Entropy of a four-state model with anisotropic exclusions on the square lattice

Each site of the infinite square lattice is in one of the states a, b, c, d. Neighbours along x may not form the pairs ad or bc, and neighbours along y may not form the pair dd, in either order. All allowed configurations have weight 1. Bound κ = lim Z^(1/N), where Z sums these weights on a rectangle of N sites with free boundaries. The entropy per site is ln κ.

Bounds are rounded outwards (lower ones down, upper ones up), and the gaps between them come from the printed numbers.

Let λₙ and μₙ be the growth factors of Z per row on an open strip and on a cylinder, with rows of n sites along y. Building Z column by column instead uses a matrix S that is symmetric, because the weights are mirror symmetric. Rayleigh's principle for S, with half of a strip as trial vector, gives κ^(n−m) ≥ λₙ/λₘ for odd m < n, and tr Sⁿ gives κⁿ ≤ μₙ for even n (Calkin–Wilf).

Each growth factor is the top eigenvalue of a transfer matrix T. Rows equivalent under spatial symmetry or exchanging b with c form one class. Entry (i, j) sums the weights of all rows of class j that can follow one of class i. Rows that are forbidden, or that nothing can follow, are left out.

Strip of 1, on a, b, d: T = [1 2 0; 1 1 1; 0 2 1], so λ₁ = 3.
Strip of 2, on aa, ab, ad, bb, bc, bd: T = [1 4 0 2 2 0; 1 3 1 1 1 2; 0 2 1 2 2 2; 1 2 2 1 0 2; 1 2 2 0 1 2; 0 2 1 1 1 3] has the characteristic factor x⁴ − 8x³ − 10x² + 48x + 9, so λ₂ ≈ 8.4974. Closing it changes nothing, so μ₂ = λ₂.
Cylinder of 3, on aaa, aab, aad, abb, abc, abd, bbb, bbc, bbd, bcd: T = [1 6 0 6 6 0 2 6 0 0; 1 5 1 4 4 4 1 3 2 2; 0 2 1 4 4 4 2 6 2 2; 1 4 2 3 2 6 1 1 2 2; 1 4 2 2 3 6 0 2 2 2; 0 2 1 3 3 5 1 3 3 3; 1 3 3 3 0 6 1 0 3 0; 1 3 3 1 2 6 0 1 1 2; 0 2 1 2 2 6 1 1 3 2; 0 2 1 2 2 6 0 2 2 3] maps (50, 49, 47, 44, 44, 42, 37, 37, 35, 35) to (1168, 1150, 1101, 1026, 1026, 977, 864, 864, 822, 822), so 977/42 ≤ μ₃ ≤ 822/35. Numerically, μ₃ ≈ 23.368.

Each eigenvalue lies between a Rayleigh quotient and the largest ratio (Tv)ᵢ/vᵢ of a positive vector (Collatz–Wielandt), and what follows uses those enclosures unrounded, or the exact values. The table takes the best m, and gives the least gap so far in ln κ over the entropy, Δ ≈ 1.05 per site. The time at n = 5 includes finding μ₅.
n | m | κ ≥ | κ ≤ | gap/Δ | time
2 | 1 | 2.8324 | 2.9151 | 2.7% | <0.01 s
3 | 1 | 2.8529 | – | 2.1% | <0.01 s
4 | 3 | 2.8629 | 2.8661 | 0.11% | <0.01 s
5 | 3 | 2.8643 | – | 0.060% | 0.03 s
6 | 5 | 2.86498 | 2.86516 | 0.0060% | 0.09 s
7 | 5 | 2.865076 | – | 0.0028% | 0.1 s
8 | 7 | 2.8651186 | 2.8651288 | 0.00034% | 2 s
9 | 7 | 2.8651242 | – | 0.00015% | 2 s

Parity matters here: λ₃/λ₂ = 2.8736 exceeds κ and μ₃^(1/3) = 2.8590 is below κ. The trial vector may also weight the states a, b, c, d along each side of the strip: (5, 5, 5, 4) lifts √(λ₃/λ₁) from 2.85293 to 2.86494, and (6, 4, 7, 5) lifts √(λ₅/λ₃) from 2.8643311 to 2.8651274. Strips and cylinders with rows along x give 2.8650 ≤ κ ≤ 2.8673 up to n = 6.

Altogether 2.8651274 ≤ κ ≤ 2.8651288, so 1.05261281 ≤ ln κ ≤ 1.05261331. With activities exp(∓0.005) for state a, μ₈ gives κ ≤ 2.8604166 and κ ≤ 2.8698648. By convexity, with κ ≥ 2.8651274, its share ρ of the sites obeys 0.3291 ≤ ρ ≤ 0.3305.